Raising a lower bound with batches of operators: 8 electrons in 6 orbitals of the molecule BCN(N)O with its N4–N3–O–H12 dihedral at 30°

The molecule CH₇BN₂O (SMILES BCN(N)O, with its heavy atoms numbered from the left), turned about its N3–O bond so that the dihedral N4–N3–O–H12 is 30° (from 70°). Bond lengths in Å: N3–O 1.42; O–H12 0.97. We keep 8 electrons in 6 localized RHF/6-31G orbitals, and freeze the other 32. Filled in the mean field: 1 = σ(O–H12), 2 = σ(N3–O), 3 = sp(O), 4 = p(O). Empty: 5 = σ*(N3–O), 6 = σ*(O–H12).

Let a_p and b_p remove an up and a down electron from orbital p, and E_pq = a_p†a_q + b_p†b_q. Then H = Σ h_pq E_pq + ½ Σ (pq|rs) (E_pq E_rs − δ_qr E_ps) is defined by these rounded integrals, with h_pq = h_qp and (pq|rs) = (qp|rs) = (rs|pq). Any others are set to zero. That can drop small repulsion integrals, apart from their mean field, which we add to h. With that and the rounding, this H is only a model of the active space. Energies are in millihartree.
h11 = −5258, h22 = −4905, h33 = −5265, h44 = −5027, h55 = −3746, h66 = −3711, h12 = −287, h13 = −351, h14 = −9, h15 = 69, h16 = −953, h23 = −254, h24 = −3, h25 = 954, h26 = 136, h35 = 38, h36 = 33, h56 = −159
(11|11) = 840, (11|22) = 540, (11|33) = 577, (11|44) = 649, (11|55) = 490, (11|66) = 707, (22|22) = 740, (22|33) = 567, (22|44) = 597, (22|55) = 684, (22|66) = 468, (33|33) = 902, (33|44) = 723, (33|55) = 530, (33|66) = 528, (44|44) = 772, (44|55) = 544, (44|66) = 555, (55|55) = 701, (55|66) = 430, (66|66) = 672
(12|12) = 37, (13|13) = 26, (14|14) = 62, (15|15) = 26, (16|16) = 180, (23|23) = 40, (24|24) = 38, (25|25) = 200, (26|26) = 24, (34|34) = 102, (35|35) = 42, (36|36) = 41, (45|45) = 24, (46|46) = 25, (56|56) = 18
(11|12) = 14, (11|13) = 33, (11|15) = −13, (11|16) = 97, (11|23) = −15, (11|25) = −152, (11|26) = 21, (11|35) = 24, (11|36) = 51, (11|56) = 12, (22|12) = 56, (22|15) = −37, (22|16) = 124, (22|23) = 42, (22|25) = −42, (22|26) = −22, (22|35) = −53, (22|36) = −27, (22|56) = 15, (33|12) = −13, (33|13) = 18, (33|15) = 22, (33|16) = 166, (33|23) = 12, (33|25) = −179, (33|26) = −57, (33|35) = 13, (33|36) = −38, (33|56) = 62, (44|12) = 27, (44|13) = 35, (44|15) = −14, (44|16) = 170, (44|23) = 24, (44|25) = −171, (44|26) = −23, (44|35) = −9, (44|56) = 31, (55|12) = 40, (55|15) = −28, (55|16) = 117, (55|23) = 24, (55|25) = 19, (55|26) = −24, (55|35) = −45, (55|36) = −20, (55|56) = 15, (66|13) = 16, (66|16) = 23, (66|25) = −124, (66|26) = 18, (66|35) = 15, (66|36) = 42, (66|56) = 16
(12|13) = −9, (12|15) = −29, (12|16) = 24, (12|23) = 9, (12|25) = −8, (12|26) = 12, (12|35) = −14, (12|36) = −8, (12|56) = −15, (13|15) = 11, (13|16) = 25, (13|23) = −18, (13|25) = −12, (13|35) = 21, (13|36) = 23, (14|24) = 22, (14|34) = 47, (14|45) = −14, (14|46) = 31, (15|16) = −10, (15|23) = −10, (15|26) = −13, (15|35) = 13, (15|56) = 15, (16|25) = −67, (16|26) = −28, (16|36) = −13, (16|56) = 16, (23|25) = −18, (23|35) = −37, (23|36) = −28, (24|34) = 30, (24|45) = −27, (25|35) = −9, (25|56) = −17, (26|36) = 11, (26|56) = −17, (34|45) = −19, (34|46) = 18, (35|36) = 27

E₀ is the lowest energy of this finite-basis H for 8 electrons with total spin 0. ⟨H⟩ is linear in the moments γ_pq = ⟨E_pq⟩ and Γ(pq|rs) = ⟨E_pq E_rs⟩ − δ_qr γ_ps, the spin-free one- and two-electron reduced density matrices (RDMs). As H is real, we can take the state to be real, with γ_pq = γ_qp and Γ(pq|rs) = Γ(rs|pq) = Γ(qp|sr). Minimizing ⟨H⟩ over all values of the moments that meet a chosen set of necessary conditions is a semidefinite program, and gives a lower bound (the variational 2-RDM method, or bootstrap).

Our operators are the excitations E_pq, the triplet excitations M_pq = √6 b_p†a_q, the singlet pairs S_pq = b_q a_p + b_p a_q, the triplet pairs T_pq = √6 a_q a_p, the hole pairs S† and T†, and c_p = √2 a_p and c†. The square roots only clear fractions. Averaging a state over all directions of its spin leaves γ and Γ unchanged, so we always do so, for trial states too. Then γ and Γ determine the averages of our operators' products.

The N-representability conditions that we impose are:
- Sum rules, two for the number of electrons and one for the total spin: Σ γ_pp = 8, Σ_r Γ(pq|rr) = 7γ_pq and Σ_r Γ(pr|rq) = −2γ_pq.
- Box bounds: 0 ≤ γ_pp ≤ 2, 0 ≤ Γ(pp|qq) ≤ 4, and any other γ is within ±1 and Γ within ±2.
- ⟨A†A⟩ ≥ 0 for each single operator A above.
- The square O†O has ⟨O†O⟩ ≥ 0 for every real combination O of the operators in a chosen basis, so that their moment matrix ⟨A†B⟩ is positive semidefinite. It has a block for each type of operator, and the constant 1 counts as type E. Complete blocks give the P (S, T), Q (S†, T†) and G (E, M) conditions.

This H is small enough to diagonalize, so we do that first. To make a trial state, we take the main kets of the exact lowest state, and optimize and round their amplitudes. This trial state, which we don't normalize, gives an upper bound. In its kets, pq creates the singlet pair a_p†b_q† + a_q†b_p†, and pp creates a_p†b_p†.
ψ = 500|11 22 33 44⟩ − 57|11 33 44 55⟩ − 45|22 33 44 66⟩ − 11|13 22 44 66⟩ − 10|11 22 44 55⟩ − 10|11 22 44 66⟩ − 10|11 23 44 55⟩ − 10|12 33 44 66⟩ + 8|16 25 33 44⟩ − 7|11 22 33 55⟩ − 7|11 22 33 66⟩ − 7|11 22 44 56⟩ + 6|33 44 55 66⟩ − 5|11 33 44 66⟩ − 4|11 22 35 44⟩ − 4|12 33 44 56⟩ − 4|22 33 44 55⟩ + 3|11 22 36 44⟩ + 3|11 23 44 66⟩ + 3|11 25 33 44⟩ − 3|12 33 44 55⟩ − 3|16 22 33 44⟩ + 2|15 22 33 44⟩ + 2|22 33 44 56⟩ − |11 25 36 44⟩ + |11 44 55 66⟩ + |13 44 55 66⟩
Its energy is U ≈ −23703.984, and its correlation energy, counted from its first ket, is 50. The orbitals hold 1.98, 1.97, 2.00, 2.00, 0.03 and 0.02 electrons. By the gap we mean U minus the lower bound, and by a gain or loss a rise or fall of the lower bound. We also solve with complete blocks beforehand, and use that bound and E₀ to judge our progress and decide when to stop.

We start from 93 operators, and add 8 by a quick search that, after each solve, takes the candidate with the highest estimated gain per operator. That gives this basis:
Complete blocks: c, c†
Block E: all but E13, E14, E23, E24, E31, E32, E35, E36, E41, E42, E45, E46, E53, E54, E63 and E64
Block M: all but M14, M24, M31, M32, M41, M42, M45, M46, M53, M54, M63 and M64
Block S: all but S13, S14, S23, S24, S35, S36, S45 and S46
Block S†: all but S14†, S24†, S45† and S46†
Block T: T12, T15, T16, T25, T26, T34, T56
Block T†: T12†, T15†, T16†, T25†, T26†, T34†, T56†
The bound is then −23714.30.

For a large molecule, one solve for each operator is too slow, so here we add batches of up to 7. A candidate is an operator or small group that would give its block a negative eigenvalue at the minimizer, and its square is that of the lowest eigenvector. In each round we shortlist up to 80 candidates, by cheap estimates that use ψ. Choices are made before rounding, and ties or very near ties are broken arbitrarily. Gains, losses and computed bounds follow from the rounded gaps, so a very small gain or loss shows as zero. Moments, matrix entries, weights and other diagnostics are each rounded from unrounded values, so they can disagree in the last digits, or show as zero when small. Numbers are computed in floating point unless they are called proved. Proved bounds are rounded outwards, and the windows between them come from the printed numbers, as do percentages. By the minimizer we mean the optimal moments, taken near their analytic centre if they aren't unique.

If a square averages to −v at the minimizer, forcing it up to zero should raise the bound by about kv²/2, where k is its stiffness. A new operator often gains more than that, since it allows other squares too. One extra solve gives the stiffness of every square: 1/k = gᵀ(∇²Φ)⁻¹g, where g is the gradient of that average with respect to the independent moments, and Φ = −μ Σ log det is the interior-point solver's barrier, summed over the blocks and scalar inequalities, at the central path's point with μ = gap/200.

Candidates can overlap, if they push the minimizer the same way. With C_ij = g_iᵀ(∇²Φ)⁻¹g_j, the overlap of two is C_ij/√(C_ii C_jj), and a batch's joint estimate is the maximum of w·v − wᵀCw/2 over weights w ≥ 0. We fill batches in several ways: by violation per operator, by estimate per operator, by whatever adds most to the joint estimate per operator, and by estimate within each of the two most promising blocks, if that gives a full batch that is new. To offset the factors √6, we divide the violations in blocks M, T and T† by 3 before comparing them. We then solve again for each batch and keep the best. The gains of single candidates and pairs are shown only for comparison, and the pairs are mostly those with the lowest and highest overlaps.

The dual solution is a certificate: it writes ⟨H⟩ as the bound plus nonnegative terms, such as weighted squares. A term's slack is its value in ψ, so the slacks add up to the gap and show where the bound, or ψ, falls short. In a tight certificate, an operator's square can therefore have a large weight only if the operator nearly annihilates ψ. A certificate's split into squares isn't unique, so squares that we quote in different places can come from different splits.

Round 1. The gap is 10.32.
Slack in each block or other part of the certificate, leaving out any that rounds to zero: E 2.7, M 4.4, S 0.5, S† 2.3, T† 0.3, c† 0.1.
The off-diagonal moments that lower the minimizer's energy most, relative to ψ, are Γ(22|35) = 0.03 (−0.03 in ψ; coefficient −106 in ⟨H⟩, counting every term with this moment), Γ(16|25) = 0.13 (0.08 in ψ; coefficient −134 in ⟨H⟩) and γ13 = 0.014 (0.005 in ψ; coefficient −702 in ⟨H⟩).
The candidates in any of the batches:
add | lowest eigenvector of the enlarged matrix | eigenvalue −v | eigenvector's square in ψ | k | kv²/2 | gain
E13 | 0.6 E13 − 0.4 E22 − 0.3 E25 + 0.3 E44 + … | −0.030 | 0.012 | 1300 | 0.59 | 1.26
E23 | 0.6 E23 + 0.4 E21 + 0.4 E25 − 0.3 E11 + … | −0.022 | 0.017 | 1800 | 0.44 | 1.16
E31 | 0.7 E31 + 0.5 E26 − 0.3 E25 − 0.2 E22 + … | −0.084 | 0.0018 | 45 | 0.16 | 2.11
E32 | 0.7 E32 − 0.6 E16 + 0.3 E15 + 0.3 E12 + … | −0.085 | 0.0030 | 42 | 0.15 | 2.02
E35 | 0.7 E35 − 0.4 E25 − 0.3 E22 + 0.2 E16 + … | −0.028 | 0.0069 | 640 | 0.25 | 1.34
E36 | 0.8 E36 − 0.3 E16 − 0.3 E34 + 0.2 E25 + … | −0.034 | 0.0059 | 410 | 0.24 | 1.79
M31 | 0.7 M31 + 0.5 M26 − 0.3 M25 + 0.2 M21 + … | −0.079 | 0.0067 | 50 | 0.16 | 1.37
M32 | 0.7 M32 − 0.5 M16 + 0.3 M12 + 0.2 M15 + … | −0.090 | 0.0051 | 53 | 0.21 | 1.71
M41 | 0.7 M41 − 0.7 M43 + 0.2 M11 + 0.1 M33 + … | −0.039 | 0.0024 | 0.025 | <0.01 | 0.69
M42 | 0.7 M42 − 0.7 M43 + 0.2 M12 − 0.07 M36 + … | −0.023 | 0.0040 | 0.046 | <0.01 | 0.24
M46 | 0.7 M46 + 0.4 M33 + 0.4 M16 − 0.2 M56 + … | −0.031 | 0.0064 | 0.010 | <0.01 | 0.01
M53 | 0.6 M25 − 0.5 M35 − 0.4 M36 + 0.06 M53 + … | −0.021 | 0.017 | 3500 | 0.77 | 1.35
M63 | 0.6 M16 − 0.5 M36 − 0.4 M35 + 0.06 M63 + … | −0.022 | 0.016 | 4400 | 1.1 | 1.49
S13 | 0.9 S66 − 0.2 S16 − 0.2 S25 − 0.07 S13 + … | −0.011 | 0.0050 | 8500 | 0.51 | 0.57
S23 | 0.8 S55 + 0.3 S25 − 0.3 S66 − 0.08 S23 + … | −0.011 | 0.0060 | 4600 | 0.28 | 0.33
T13† | 0.8 T13† + 0.3 T16† − 0.3 T34† − 0.3 T12† + … | −0.042 | 0.0059 | 110 | 0.10 | 0.88
T14† | 0.7 T34† + 0.7 T14† − 0.2 T16† + … | −0.034 | <0.0001 | 0.43 | <0.01 | 0.51
T23† | 0.7 T23† + 0.4 T12† − 0.4 T25† + 0.2 T15† + … | −0.054 | 0.0090 | 580 | 0.85 | 1.27
T35† | 0.7 T35† − 0.5 T12† + 0.3 T25† − 0.2 T34† + … | −0.068 | 0.0029 | 13 | 0.03 | 0.76
T36† | 0.7 T36† + 0.6 T12† + 0.2 T34† + 0.2 T16† + … | −0.14 | 0.004 | 10 | 0.10 | 1.31
T45† | 0.7 T34† − 0.7 T45† + … | −0.014 | 0.0006 | 20 | <0.01 | 0.06
T46† | 0.8 T34† − 0.7 T46† + … | −0.0051 | 0.00050 | 14 | <0.01 | 0.01
Some pairs of them:
one | other | overlap | gain from both
E23 | E31 | 0.40 | 2.48
E31 | E32 | 0.99 | 2.48
E32 | M32 | 0.99 | 2.50
T45† | T46† | −0.27 | 0.07
The batches:
filled by | candidates | sum of estimates | joint estimate | gain
most violated | E32; E31; T36†; E36; M32; E13; E35 | 1.70 | 0.90 | 4.94
highest estimates | M63; T23†; M53; E13; S13; E23; S23 | 4.54 | 3.1 | 4.78
best joint estimate | M63; T23†; M53; T13†; S13; E23; T36† | 3.87 | 3.3 | 4.97
block M only | M63; M53; M32; M31; M41; M42; M46 | 2.24 | 1.9 | 4.81
block T† only | T23†; T13†; T36†; T35†; T45†; T14†; T46† | 1.08 | 1.1 | 3.40
We keep E23, M53, M63, S13, T13†, T23† and T36†. Since E23 puts an electron into the nearly full σ(N3–O), it nearly annihilates ψ, and its square averages to only 0.030 there.

Round 2. The gap is 5.35.
Terms with most slack, taking at most one from each block: the square of E16 − 0.84 E25 − 0.24 E55 + 0.85 + … with weight 286 has 0.9; the square of M33 + 0.4 M55 + 0.39 M13 + 0.32 M66 + … with weight 165 has 0.8.
Off the diagonal, the energy is lowered most by γ16 = −0.0082 (−0.0099 in ψ; coefficient −1906 in ⟨H⟩), Γ(16|25) = 0.098 (0.079 in ψ; coefficient −134 in ⟨H⟩) and Γ(16|16) = −0.189 (−0.178 in ψ; coefficient 180 in ⟨H⟩).
The candidates in any of the batches:
add | eigenvector | −v | in ψ | k | kv²/2 | gain
E13 | 0.5 E25 − 0.5 E13 − 0.3 E44 + 0.3 E66 + … | −0.0084 | 0.0051 | 2900 | 0.10 | 0.26
E31 | 0.7 E25 − 0.7 E31 + 0.1 E66 − 0.1 E21 + … | −0.045 | 0.0015 | 53 | 0.05 | 0.41
E32 | 0.7 E32 + 0.7 E15 + 0.1 E12 − 0.08 E11 + … | −0.042 | 0.0011 | 50 | 0.04 | 0.57
E35 | 0.7 E35 + 0.4 E34 − 0.3 E44 − 0.3 E16 + … | −0.0083 | 0.0028 | 430 | 0.01 | 0.10
E36 | 0.7 E36 + 0.5 E44 − 0.3 E55 − 0.3 E22 + … | −0.014 | 0.0023 | 950 | 0.09 | 0.25
E53 | 0.9 E25 + 0.4 E16 + 0.1 E55 − 0.025 E53 + … | −0.0011 | 0.00064 | 120000 | 0.07 | 0.26
E63 | 0.8 E16 + 0.5 E25 − 0.3 E26 − 0.04 E63 + … | −0.0025 | 0.0015 | 45000 | 0.14 | 0.54
M31 | 0.7 M31 − 0.7 M25 + 0.2 M21 + 0.09 M12 + … | −0.044 | 0.0025 | 55 | 0.05 | 0.19
M32 | 0.7 M32 + 0.6 M15 + 0.2 M12 + 0.1 M43 + … | −0.045 | 0.0030 | 61 | 0.06 | 0.48
S23 | 0.7 S55 − 0.6 S66 + 0.2 S16 − 0.06 S23 + … | −0.0059 | 0.0027 | 8400 | 0.15 | 0.22
S36 | 0.6 S66 − 0.5 S55 − 0.5 S16 + 0.2 S36 + … | −0.00069 | 0.0038 | 27000 | 0.01 | 0.02
S14† | 0.7 S14† + 0.4 S35† + 0.4 S34† + 0.3 S11† + … | −0.010 | 0.0004 | 0.029 | <0.01 | 0.23
T35† | 0.7 T35† − 0.7 T12† − 0.2 T34† + 0.1 T15† + … | −0.089 | 0.0020 | 13 | 0.05 | 0.32
Some pairs of them:
one | other | overlap | gain from both
E13 | E36 | −0.39 | 0.59
E31 | E32 | 1.00 | 0.65
E32 | M31 | 1.00 | 0.69
E35 | S14† | 0.00 | 0.37
The batches:
filled by | candidates | sum of estimates | joint estimate | gain
most violated | E31; E32; T35†; M32; M31; E36; S14† | 0.34 | 0.21 | 1.53
highest estimates | S23; E63; E13; E36; E53; M32; M31 | 0.66 | 0.51 | 2.08
best joint estimate | S23; E13; E36; E35; E63; E53; S36 | 0.57 | 0.55 | 1.84
block E only | E63; E13; E36; E53; E31; E32; E35 | 0.50 | 0.44 | 2.61
We keep E13, E31, E32, E35, E36, E53 and E63.

Round 3. The gap is 2.736.
Terms with most slack: the square of E12 + 0.91 E32 − 0.87 E11 + 1.45 + … with weight 55 has 0.42; the square of T16† + 0.96 T25† + 0.17 T15† + 0.14 T12† + … with weight 84 has 0.26.
The candidates in any of the batches:
add | eigenvector | −v | in ψ | k | kv²/2 | gain
E41 | 0.7 E41 + 0.5 E43 − 0.3 E55 − 0.2 E22 + … | −0.0027 | 0.0014 | 0.020 | <0.001 | 0.038
E42 | 0.7 E42 + 0.4 E43 + 0.4 E32 + 0.3 E12 + … | −0.0031 | 0.0011 | 0.048 | <0.001 | 0.020
E45 | 0.7 E45 + 0.4 E15 − 0.4 E31 − 0.3 E26 + … | −0.0023 | 0.0011 | 0.015 | <0.001 | 0.000
M31 | 0.7 M31 − 0.5 M44 + 0.3 M22 + 0.2 M11 + … | −0.0078 | 0.0023 | 2900 | 0.088 | 0.174
M32 | 0.7 M32 − 0.5 M44 + 0.4 M11 − 0.3 M43 + … | −0.0067 | 0.0022 | 1700 | 0.038 | 0.118
M41 | 0.6 M41 + 0.4 M11 − 0.4 M44 − 0.4 M43 + … | −0.0063 | 0.0021 | 0.0013 | <0.001 | 0.045
M45 | 0.7 M45 − 0.4 M35 + 0.3 M15 − 0.3 M36 + … | −0.0036 | 0.0012 | 0.0041 | <0.001 | 0.000
M46 | 0.7 M16 + 0.6 M46 − 0.2 M36 − 0.1 M35 + … | −0.0053 | 0.0011 | 0.0020 | <0.001 | 0.000
M54 | 0.9 M43 + 0.3 M34 − 0.3 M33 − 0.003 M54 + … | −0.000050 | 0.0023 | 290 | <0.001 | 0.000
M64 | 0.9 M43 + 0.3 M34 − 0.3 M16 + 0.002 M64 + … | −0.000023 | 0.0022 | 460 | <0.001 | 0.000
S23 | 0.8 S55 − 0.4 S66 + 0.2 S16 − 0.04 S23 + … | −0.0031 | 0.00090 | 25000 | 0.12 | 0.099
S35 | 0.9 S55 + 0.4 S66 + 0.2 S16 − 0.03 S35 + … | −0.000024 | 0.0028 | 130000 | <0.001 | 0.001
S36 | 0.9 S55 + 0.4 S16 − 0.2 S26 − 0.2 S36 + … | −0.00069 | 0.0039 | 20000 | 0.005 | 0.012
S14† | 0.7 S14† + 0.3 S34† + 0.3 S11† + 0.3 S44† + … | −0.0061 | 0.00028 | 0.0090 | <0.001 | 0.127
S24† | 0.7 S24† + 0.4 S34† + 0.3 S33† − 0.3 S23† + … | −0.0036 | 0.00016 | 0.018 | <0.001 | 0.037
T24† | 0.7 T24† − 0.5 T23† − 0.4 T34† + 0.2 T13† + … | −0.0045 | 0.00009 | 0.16 | <0.001 | 0.041
T35† | 0.7 T35† + 0.5 T36† − 0.4 T16† + 0.2 T34† + … | −0.0060 | 0.00027 | 3300 | 0.059 | 0.258
Some pairs of them:
one | other | overlap | gain from both
E41 | S14† | 0.72 | 0.130
E41 | S24† | −0.43 | 0.092
E42 | S24† | 0.46 | 0.040
M54 | S14† | −0.02 | 0.127
The batches:
filled by | candidates | sum of estimates | joint estimate | gain
most violated | S14†; S24†; S23; E42; E41; M31; E45 | 0.208 | 0.20 | 0.496
highest estimates | S23; M31; T35†; M32; S36; S35; T24† | 0.310 | 0.29 | 0.709
best joint estimate | S23; M31; T35†; M32; M54; M64; S36 | 0.310 | 0.29 | 0.625
block M only | M31; M32; M54; M64; M46; M45; M41 | 0.126 | 0.13 | 0.329
We keep M31, M32, S23, S35, S36, T24† and T35†. Since M32 puts an electron into the nearly full sp(O), it nearly annihilates ψ, and its square averages to only 0.010 there. The new certificate has M32 in the square of M11 + 0.76 M66 + 0.74 M22 + 0.57 M35 + 0.5 M32 + …, with weight 32, and its cross terms with M32 supply −18 of the coefficient −74 of Γ(23|35) in ⟨H⟩.

With 21 operators added, the bound is −23706.011 and the gap is 2.027. We stop here, because little is left to gain in this way.

Gains from completing one block: E → 0.172; M → 0.174; S → 0.000; S† → 0.060; T → 0.000; T† → 0.206.
Completing every block, which gives all of P, Q and G, would leave a gap of 1.700. Adding the T1 and T2 conditions as well, ⟨O†O + OO†⟩ ≥ 0 for every cubic O, would leave 0.260.

The sum-of-squares certificate for the conditions that we chose, rounded to rational numbers and verified in exact arithmetic, proves E₀ ≥ −23706.012. These are some of its main squares:
weight | operator | slack
492 | E16 − 0.18 E25 − 0.17 E66 + 0.57 + … | 0.19
452 | E25 + 0.27 E55 + 0.26 E22 − 0.8 + … | 0.21
74 | M16 − 0.25 M25 + 0.21 M66 − 0.1 M35 + … | 0.08
64 | E11 − 0.96 E12 − 0.88 E32 − 1.4 + … | 0.37
56 | S55 + 0.25 S66 + 0.12 S22 + 0.12 S16 + … | 0.04
54 | M25 − 0.3 M55 + 0.26 M15 − 0.15 M22 + … | 0.07
The sum E22 + E55 counts the electrons in σ(N3–O) and σ*(N3–O) together, and that number fluctuates much less than its parts: its variance is 0.0052 in ψ, against 0.059 for E55 alone.
To see why S55 and S22 go together, note that S55|11 33 44 55⟩ = S22|11 22 33 44⟩. These kets have amplitudes −57 and 500 in ψ, so they cancel in S55 + 0.11 S22. Its square averages to 0.0061 in ψ, against 0.057 for S55 alone.

With the trial state, we have proved −23706.012 ≤ E₀ ≤ −23703.984, a window of 2.028, or 4.1% of ψ's correlation energy. Our earlier diagonalization gave E₀ ≈ −23704.234, so the lower bound is off by 1.778 and the upper by 0.250.